Exactly solvable pieces for the spin-3/2 Heisenberg model on an eight-coordinated hexagonal net, J = (1, 1, 1)

Spins 3/2 sit on an infinite eight-coordinated hexagonal net. Its 3D cell has six sites (A1 to A6), and A6(0,1,0) is A6 shifted by (0,1,0) cells. Each cell's 24 bonds form three symmetry classes:
class 1, J₁ = 1: A1–A5, A1–A6(0,1,0), A2–A4(−1,−1,0), A2–A6, A3–A4, A3–A5(1,0,1) (making chains)
class 2, J₂ = 1: A1–A4, A1–A4(0,0,−1), A2–A5, A2–A5(0,0,1), A3–A6, A3–A6(0,0,1) (making chains)
class 3, J₃ = 1: A1–A2, A1–A2(1,1,0), A1–A3(0,0,−1), A1–A3(0,1,−1), A2–A3, A2–A3(−1,0,0), A4–A5(0,0,1), A4–A5(1,1,1), A4–A6, A4–A6(0,1,0), A5–A6, A5–A6(−1,0,0) (making separate nets)
H = Σ J Sᵢ·Sⱼ counts each bond once, with ħ = 1. Bound the ground-state energy per site, e.

Decimal bounds are rounded outwards (lower ones down, upper ones up). Gaps and percentages come from the printed numbers.

Let cₖ be the mean of ⟨S·S⟩ over class k. The classes have 1, 1 and 2 bonds per site, so e = c₁ + c₂ + 2c₃. An operator inequality on a small piece, averaged over its symmetry copies, constrains c₁, c₂ and c₃ in any state. Minimizing e under such constraints gives a lower bound. A piece's sites are numbered as listed, and a sum of spins shares its letter with its quantum number.

Single bonds allow −15/4 ≤ c₁, c₂, c₃ ≤ 9/4, so e ≥ −15, with the optimum c = (−15/4, −15/4, −15/4).

Stars.
(a) On the eight-arm star {A1, A2, A4, A5, A3(0,0,−1), A4(0,0,−1), A6(0,1,0), A2(1,1,0), A3(0,1,−1)}, K = S₂+…+S₉ and T = S₁+K give S₁·K = (1/2)T(T+1) − (1/2)K(K+1) − 15/8, with minimum −39/2 at (K, T) = (12, 21/2) (next −18 at (11, 19/2), then −33/2 at (10, 17/2)). Its bonds 1–4, 1–7 (class 1), 1–3, 1–6 (class 2) and 1–2, 1–5, 1–8, 1–9 (class 3) give 2c₁ + 2c₂ + 4c₃ ≥ −39/2, which the last optimum's −30 violates.
By (a), e = (1/2)(2c₁ + 2c₂ + 4c₃) ≥ −39/4, now at c = (−9/4, −9/4, −21/8).

Simplices.
(b) On the triangle {A1, A2, A5}, T = S₁+S₂+S₃ gives S₁·S₂ + S₁·S₃ + S₂·S₃ = (1/2)T(T+1) − 45/8, with minimum −21/4 at T = 1/2 (next −15/4 at 3/2, then −5/4 at 5/2). Its bonds 1–3 (class 1), 2–3 (class 2) and 1–2 (class 3) give c₁ + c₂ + c₃ ≥ −21/4, which the last optimum's −57/8 violates.
The new optimum also rests on a piece of an earlier kind.
(c) On the four-arm star {A1, A2, A3(0,0,−1), A2(1,1,0), A3(0,1,−1)}, K = S₂+S₃+S₄+S₅ and T = S₁+K give S₁·K = (1/2)T(T+1) − (1/2)K(K+1) − 15/8, with minimum −21/2 at (K, T) = (6, 9/2) (next −9 at (5, 7/2), then −15/2 at (4, 5/2)). Its four bonds of class 3 give 4c₃ ≥ −21/2, which the last optimum's −21/2 just meets.
By (c) and (b), e = (1/4)(4c₃) + (c₁ + c₂ + c₃) ≥ −21/8 − 21/4 = −63/8, now at c = (−9/4, −3/8, −21/8).

Complete multipartite pieces gain nothing, as c = (−9/4, −3/8, −21/8) still satisfies all 5 inequalities kept for these pieces, which aren't listed here.

Pieces with weighted inner bonds.
(d) On the 7-site piece {A1, A2, A3(0,1,−1), A4, A2(1,1,0), A3(0,0,−1), A4(0,0,−1)}, K = S₄+S₅, L = S₆+S₇, M = S₂+S₃+K+L and T = S₁+M give 4S₁·M + 3S₆·S₇ + 3S₄·S₅ = 2T(T+1) − 2M(M+1) + (3/2)L(L+1) + (3/2)K(K+1) − 30, with minimum −105/2 at (K, L, M, T) = (1, 1, 5, 7/2), (1, 2, 6, 9/2) and (2, 2, 7, 11/2) (next −99/2), up to swapping like groups of sites. Its bonds 4–5, 6–7 (class 1), 1–4, 1–7 (class 2) and 1–2, 1–3, 1–5, 1–6 (class 3), counted with their weights, give 6c₁ + 8c₂ + 16c₃ ≥ −105/2, which the last optimum's −117/2 violates.
(e) The 7-site piece {A1, A3(0,0,−1), A2(1,1,0), A2, A5, A6(0,1,0), A3(0,1,−1)} has the levels of (d). Its bonds 1–5, 1–6 (class 1), 4–5, 6–7 (class 2) and 1–2, 1–3, 1–4, 1–7 (class 3), counted with their weights, give 8c₁ + 6c₂ + 16c₃ ≥ −105/2, which the last optimum's −249/4 violates.
(f) On the four-triangle windmill {A1, A2, A5, A4, A2(1,1,0), A3(0,0,−1), A4(0,0,−1), A6(0,1,0), A3(0,1,−1)}, K = S₂+S₃, L = S₄+S₅, M = S₆+S₇, N = S₈+S₉, P = K+L+M+N and T = S₁+P give 2S₁·P + S₈·S₉ + S₆·S₇ + S₄·S₅ + S₂·S₃ = T(T+1) − P(P+1) + (1/2)N(N+1) + (1/2)M(M+1) + (1/2)L(L+1) + (1/2)K(K+1) − 75/4, with minimum −30 at (K, L, M, N, P, T) = (2, 2, 2, 2, 8, 13/2), (2, 2, 2, 3, 9, 15/2), (2, 2, 3, 3, 10, 17/2), (2, 3, 3, 3, 11, 19/2) and (3, 3, 3, 3, 12, 21/2) (next −29), up to swapping like groups of sites. Its four class-1, four class-2 and four class-3 bonds, counted with their weights, give 6c₁ + 6c₂ + 8c₃ ≥ −30, which the last optimum's −147/4 violates.
By (d), (e) and (f), e = (1/20)(6c₁ + 8c₂ + 16c₃) + (1/20)(8c₁ + 6c₂ + 16c₃) + (1/20)(6c₁ + 6c₂ + 8c₃) ≥ −21/8 − 21/8 − 3/2 = −27/4, now at c = (−3/4, −3/4, −21/8).

Trial states give upper bounds.
Point the spins in a plane, with A1 at 0°, A2 at 155°, A3 at 310°, A4 at 235°, A5 at 280°, A6 at 75°, and turn them by 0°, 0° and 110° per cell along the three axes. Then c₁ = (3/4)cos 75° + (3/2)cos 80°, c₂ = (9/4)cos 125° and c₃ = (3/2)cos 155° + (3/4)cos 160°, so e ≤ −4.9644.
Put A2 and A6 down and A1, A3, A4 and A5 up, reversing with each step along the third axis. Then 3 of 6, 3 of 6 and 12 of 12 bonds are antiparallel, so c = (0, 0, −9/4) and e ≤ −9/2 = −4.5.
On each antiparallel bond, with i up and j down, now apply exp(−2iθ SˣᵢSʸⱼ), and write s = sin θ, u = cos θ. These gates commute, and a partner of spin S shortens a site's mean spin by u^(2S). Summing 2S over a site's partners gives m = 18. With g = uᵐ⁻¹, a gated bond's ⟨S·S⟩ is multiplied by gᵢgⱼ + s(gᵢ + gⱼ), and any other's by u^(2S) for each partner that its ends don't share:
  c₁ = (9/8)u²⁴ − (9/8)u³⁴ − (9/4)su¹⁷
  c₂ = (9/8)u²⁴ − (9/8)u³⁴ − (9/4)su¹⁷
  c₃ = −(9/4)u³⁴ − (9/2)su¹⁷
At s = 0.07, c ≈ (−0.12533, −0.12533, −2.37186) and e ≤ −4.9943.

Each row keeps the pieces above it, except in the last column. Gaps run from the exact fractions above to the −4.9943 of the gated state, relative to its magnitude.
pieces added | inequalities kept for these pieces (the strongest for each left side) | e ≥ | gap | e ≥ from these and single bonds
single bonds | 6 | −15.0000 | 200% | −15.0000
stars | 18 | −9.7500 | 95% | −9.7500
simplices | 1 | −7.8750 | 58% | −9.0000
complete multipartite pieces | 5 | −7.8750 | 58% | −10.5000
pieces with weighted inner bonds | 208 | −6.7500 | 35% | −6.7500
The last column also rests on:
  2c₁ + 2c₂ + 4c₃ ≥ −21, from equal weights on the complete bipartite graph of 2 + 4 sites {A1, A6, A2, A4, A5, A3(0,0,−1)}
  for simplices, e = c₃ + (c₁ + c₂ + c₃) ≥ −15/4 − 21/4 = −9
  for complete multipartite pieces, e = (1/2)(2c₁ + 2c₂ + 4c₃) ≥ −21/2
Of the inequalities kept in all rows together, 225 aren't printed above, as no bound in the table needs them.

So −6.7500 ≤ e ≤ −4.9943. The gated state leaves slack 12.7956 in (d), 12.7956 in (e) and 9.5212 in (f). Multiplied by 1/20, 1/20 and 1/20, that is 36%, 36% and 27% of the gap of 1.7557 (99% in all, owing to rounding). With e ≤ −4.9943, single bonds and the lettered inequalities force −2.625 ≤ c₃ ≤ 0.009.

Varying J₃ alone also uses:
  4c₁ + 4c₂ + 2c₃ ≥ −33/2, from weights 2 (1–2, 1–3, 1–4, 1–5) and 1 (2–3, 4–5) on the bow tie {A1, A4, A6(0,1,0), A5, A4(0,0,−1)}
  14c₁ + 14c₂ + 16c₃ ≥ −63, from weights 4 (1–2, 1–3, 1–4, 1–5, 1–6, 1–7, 1–8, 1–9) and 3 (2–3, 4–5, 6–7, 8–9) on the four-triangle windmill {A1, A2, A5, A4, A2(1,1,0), A3(0,0,−1), A4(0,0,−1), A6(0,1,0), A3(0,1,−1)}
The bound is then a broken line:
J₃ | optimal c | e ≥
0 to 1/4 | (−3, −9/4, 9/4) | −21/4 + (9/2)J₃
1/4 to 4/7 | (−11/4, −13/12, −7/12) | −23/6 − (7/6)J₃
4/7 to 2 | (−3/4, −3/4, −21/8) | −3/2 − (21/4)J₃